How strongly is ¹⁰⁷Ag–²⁰Ne bound?

Let ρ = r/(4.5 Å) > 0 be the scaled separation in ¹⁰⁷Ag–²⁰Ne, and u = 1/ρ. At rotational quantum number J, in cm⁻¹,

H = −B d²/dρ² + BJ(J + 1)u² + V, B = 0.04943, V = −23.4u⁶ − 21.3u⁸ + 26.7u¹⁰.

B belongs to the reduced mass 16.84 daltons. V was fitted to counterpoise-corrected CCSD(T) energies in a diffuse triple-zeta basis from 3.8 to 8.5 Å (rms error 3% of the depth), so its coefficients are not the true long-range constants. The rounded numbers define H, whose continuum starts at 0.

Bound the lowest energy E at J = 0, and find the highest J at which H has a negative eigenvalue. All claims are about this model, not about experiment.

Bounds, including the tabulated min U and any figure marked "at least" or "at most", are rounded outwards (lower ones down, upper ones up). The percentages below come from the printed numbers.

V is lowest at u = 1.0542 (r = 4.269 Å), so E ≥ −19.347. The harmonic quantum there is 11.91. For any W(u), H = B(−d/dρ + W)(d/dρ + W) + U at J = 0, with U = V − 0.04943(W² + u² dW/du), so E ≥ min U. The wall 26.7u¹⁰ keeps U bounded below only if W has degree at most 5, with a top coefficient of at most 23.3 in size. With a constant and one power, the bounds and their slack (the distance to the best upper bound below, −13.9065211) are:

W | min U | slack/zero-point energy (5.44)
19 − 19u | −18.4 | 83%
18.7 − 18u² | −17.4 | 64%
18 − 17u³ | −16.5 | 48%
17.6 − 16u⁴ | −15.5 | 29%
17.15 − 15.5u⁵ | −14.55 | 12%

The best of these has U ≈ −14.5385 + 26.2795u⁵ − 19.5692u⁶ − 21.3000u⁸ + 14.8244u¹⁰, with minima −14.538 at u = 0 and −14.545 at u = 1.05. Each row below adds the power for which the search found the highest bound (the time is for its last solution alone):

added | W | min U | slack | time
u³ | 15.4224 + 9.0853u³ − 22.6746u⁵ | −13.9110 | 0.082% | 200 ms
u | 16.77475 − 2.4561u + 10.6282u³ − 23.1135u⁵ | −13.9093 | 0.051% | 500 ms
u² | barely better | – | – | 100 ms
u⁴ | 14.500691 + 16.560803u − 47.22502u² + 61.537291u³ − 24.798418u⁴ − 18.741269u⁵ | −13.9065290 | 0.00015% | 200 ms

From above, ρ^103 exp(−103.9ρ) has ⟨uⁿ⟩ = 207.8ⁿ(206 − n)!/206!. Its kinetic energy is 2.603 and ⟨V⟩ = −26.533 − 26.204 + 36.363, so E ≤ −13.77. With the same exponential, Ritz's method gives −13.9004 with ρ^102 to ρ^105, −13.906473 with ρ^100 to ρ^109 and −13.9065211 with ρ^93 to ρ^122. The dissociation energy of ¹⁰⁷Ag–²⁰Ne thus lies in [13.9065211, 13.9065290] cm⁻¹, at least 71.8% of the well's depth. The harmonic level, min V plus half the quantum or −13.392, is too high by at least 0.51.

Rotation unbinds the pair once 0.04943J(J + 1) + U/u² ≥ 0 everywhere. With W = 0, V/u² ≥ −18.051, which rules out J ≥ 19. With W = 16.6u − 18.2u⁵,

U/u² ≈ −14.4415 + 10.9657u⁴ − 21.3000u⁶ + 10.3268u⁸ ≥ −14.4603,

and 0.04943·17·18 = 15.12558 rules out J ≥ 17. At J = 16, 60 powers of ρ give an energy of at most −0.702. So the last bound rotational level of ¹⁰⁷Ag–²⁰Ne has J = 16.

Gaps and ratios use the printed bounds unless stated. Intermediate decimals and uncertified values are each rounded from full precision. The final lower bound is that of the W with 6 adjustable terms.